Local energies for the Ising model in a tilted field on a hexagon

The bonds ⟨ij⟩ are 1–2, 1–6, 2–3, 3–4, 4–5, 5–6. With Pauli matrices, H = Σ J ZᵢZⱼ − Σ h Xᵢ − Σ b Zᵢ. Enclose the lowest eigenvalue E₀ for
  (a) J = −1; h = 4; b = 1
  (b) J = 1; h = 2; b = 1

Bounds are rounded outwards (lower ones down, upper ones up). Percentages come from the rounded numbers as printed.

(a) No off-diagonal element is positive, so by Perron–Frobenius some ground state is nonnegative and has every symmetry. Up to the site permutations (1 2 3 4 5 6) and (1 3)(4 6), the amplitudes (with their weights) are ψ₁ on ↑↑↑↑↑↑ (1), ψ₂ on ↓↑↑↑↑↑ (6), ψ₃ on ↓↓↑↑↑↑ (6), ψ₄ on ↓↑↓↑↑↑ (6), ψ₅ on ↓↑↑↓↑↑ (3), ψ₆ on ↓↓↓↑↑↑ (6), ψ₇ on ↓↓↑↓↑↑ (12), ψ₈ on ↓↑↓↑↓↑ (2), ψ₉ on ↓↓↓↓↑↑ (6), ψ₁₀ on ↓↓↓↑↓↑ (6), ψ₁₁ on ↓↓↑↓↓↑ (3), ψ₁₂ on ↓↓↓↓↓↑ (6), ψ₁₃ on ↓↓↓↓↓↓ (1). The weight w counts the configurations that share an amplitude. H is symmetric for the squared norm Σ wψ², and ⟨H⟩ = Σ wψ(Hψ)/Σ wψ². On the amplitudes, H acts as
  (Hψ)₁ = −12ψ₁ − 24ψ₂
  (Hψ)₂ = −4ψ₁ − 6ψ₂ − 8ψ₃ − 8ψ₄ − 4ψ₅
  (Hψ)₃ = −8ψ₂ − 4ψ₃ − 8ψ₆ − 8ψ₇
  (Hψ)₄ = −8ψ₂ − 4ψ₆ − 8ψ₇ − 4ψ₈
  (Hψ)₅ = −8ψ₂ − 16ψ₇
  (Hψ)₆ = −8ψ₃ − 4ψ₄ − 2ψ₆ − 8ψ₉ − 4ψ₁₀
  (Hψ)₇ = −4ψ₃ − 4ψ₄ − 4ψ₅ + 2ψ₇ − 4ψ₉ − 4ψ₁₀ − 4ψ₁₁
  (Hψ)₈ = −12ψ₄ + 6ψ₈ − 12ψ₁₀
  (Hψ)₉ = −8ψ₆ − 8ψ₇ − 8ψ₁₂
  (Hψ)₁₀ = −4ψ₆ − 8ψ₇ − 4ψ₈ + 4ψ₁₀ − 8ψ₁₂
  (Hψ)₁₁ = −16ψ₇ + 4ψ₁₁ − 8ψ₁₂
  (Hψ)₁₂ = −8ψ₉ − 8ψ₁₀ − 4ψ₁₁ + 2ψ₁₂ − 4ψ₁₃
  (Hψ)₁₃ = −24ψ₁₂
The row sums are −36, −30, −28, −24, −24, −26, −22, −18, −24, −20, −20, −22, −24, so E₀ ≥ −36 (Gershgorin).

For any positive ψ, the lowest level is a weighted average of the entry-by-entry ratios Hψ/ψ, as the overlap of ψ with that nonnegative ground state shows. So the least ratio is a lower bound (Barta), while ⟨H⟩ is an upper bound. ψ = (6, 4, 3, 3, 3, 3, 2, 2, 2, 2, 2, 2, 2) gives Hψ = (−168, −108, −84, −68, −64, −66, −56, −48, −56, −44, −40, −44, −48), with ratios of about −28, −27, −28, −22.67, −21.33, −22, −28, −24, −28, −22, −20, −22, −24. The least gives E₀ ≥ −28, and ⟨H⟩ = (−1008 − 2592 − 1512 − 1224 − 576 − 1188 − 1344 − 192 − 672 − 528 − 240 − 528 − 96)/(36 + 96 + 54 + 54 + 27 + 54 + 48 + 8 + 24 + 24 + 12 + 24 + 4) = −780/31 ≤ −25.1612.

ψ = (14, 8, 6, 5, 5, 5, 4, 3, 4, 3, 3, 3, 3) gives Hψ = (−360, −212, −160, −128, −128, −122, −96, −78, −96, −76, −76, −74, −72), with ratios of about −25.71, −26.5, −26.67, −25.6, −25.6, −24.4, −24, −26, −24, −25.33, −25.33, −24.67, −24. The least gives E₀ ≥ −80/3 ≥ −26.6667, and ⟨H⟩ = (−5040 − 10176 − 5760 − 3840 − 1920 − 3660 − 4608 − 468 − 2304 − 1368 − 684 − 1332 − 216)/(196 + 384 + 216 + 150 + 75 + 150 + 192 + 18 + 96 + 54 + 27 + 54 + 9) ≤ −25.5249.

Hence −26.6667 ≤ E₀ ≤ −25.5249, a gap of 8.4% of the trial energy's depth below the best unsymmetrized configuration (at −12). Numerically (uncertified) E₀ ≈ −25.6095, so the lower bound has 93% of the slack.

(b) Now
  (Hψ)₁ = −12ψ₂
  (Hψ)₂ = −2ψ₁ − 2ψ₂ − 4ψ₃ − 4ψ₄ − 2ψ₅
  (Hψ)₃ = −4ψ₂ − 4ψ₆ − 4ψ₇
  (Hψ)₄ = −4ψ₂ − 4ψ₄ − 2ψ₆ − 4ψ₇ − 2ψ₈
  (Hψ)₅ = −4ψ₂ − 4ψ₅ − 8ψ₇
  (Hψ)₆ = −4ψ₃ − 2ψ₄ + 2ψ₆ − 4ψ₉ − 2ψ₁₀
  (Hψ)₇ = −2ψ₃ − 2ψ₄ − 2ψ₅ − 2ψ₇ − 2ψ₉ − 2ψ₁₀ − 2ψ₁₁
  (Hψ)₈ = −6ψ₄ − 6ψ₈ − 6ψ₁₀
  (Hψ)₉ = −4ψ₆ − 4ψ₇ + 4ψ₉ − 4ψ₁₂
  (Hψ)₁₀ = −2ψ₆ − 4ψ₇ − 2ψ₈ − 4ψ₁₂
  (Hψ)₁₁ = −8ψ₇ − 4ψ₁₂
  (Hψ)₁₂ = −4ψ₉ − 4ψ₁₀ − 2ψ₁₁ + 6ψ₁₂ − 2ψ₁₃
  (Hψ)₁₃ = −12ψ₁₂ + 12ψ₁₃
The row sums are −12, −14, −12, −16, −16, −10, −14, −18, −8, −12, −12, −6, 0, so E₀ ≥ −18.

ψ = (4, 4, 3, 5, 5, 3, 4, 6, 2, 3, 3, 2, 1) gives Hψ = (−48, −58, −44, −70, −68, −30, −50, −84, −28, −42, −40, −16, −12), with ratios of about −12, −14.5, −14.67, −14, −13.6, −10, −12.5, −14, −14, −14, −13.33, −8, −12. The least gives E₀ ≥ −44/3 ≥ −14.6667, and ⟨H⟩ = (−192 − 1392 − 792 − 2100 − 1020 − 540 − 2400 − 1008 − 336 − 756 − 360 − 192 − 12)/(16 + 96 + 54 + 150 + 75 + 54 + 192 + 72 + 24 + 54 + 27 + 24 + 1) ≤ −13.2300.

ψ = (10, 11, 8, 13, 12, 6, 9, 16, 5, 7, 7, 4, 2) gives Hψ = (−132, −150, −104, −176, −164, −80, −122, −216, −56, −96, −88, −42, −24), with ratios of about −13.2, −13.64, −13, −13.54, −13.67, −13.33, −13.56, −13.5, −11.2, −13.71, −12.57, −10.5, −12. The least gives E₀ ≥ −96/7 ≥ −13.7143, and ⟨H⟩ = (−1320 − 9900 − 4992 − 13728 − 5904 − 2880 − 13176 − 6912 − 1680 − 4032 − 1848 − 1008 − 48)/(100 + 726 + 384 + 1014 + 432 + 216 + 972 + 512 + 150 + 294 + 147 + 96 + 4) ≤ −13.3600.

Hence −13.7143 ≤ E₀ ≤ −13.3600, a gap of 4.8% of the trial energy's depth below the best unsymmetrized configuration (at −6). Numerically E₀ ≈ −13.3918, so the lower bound has 91% of the slack.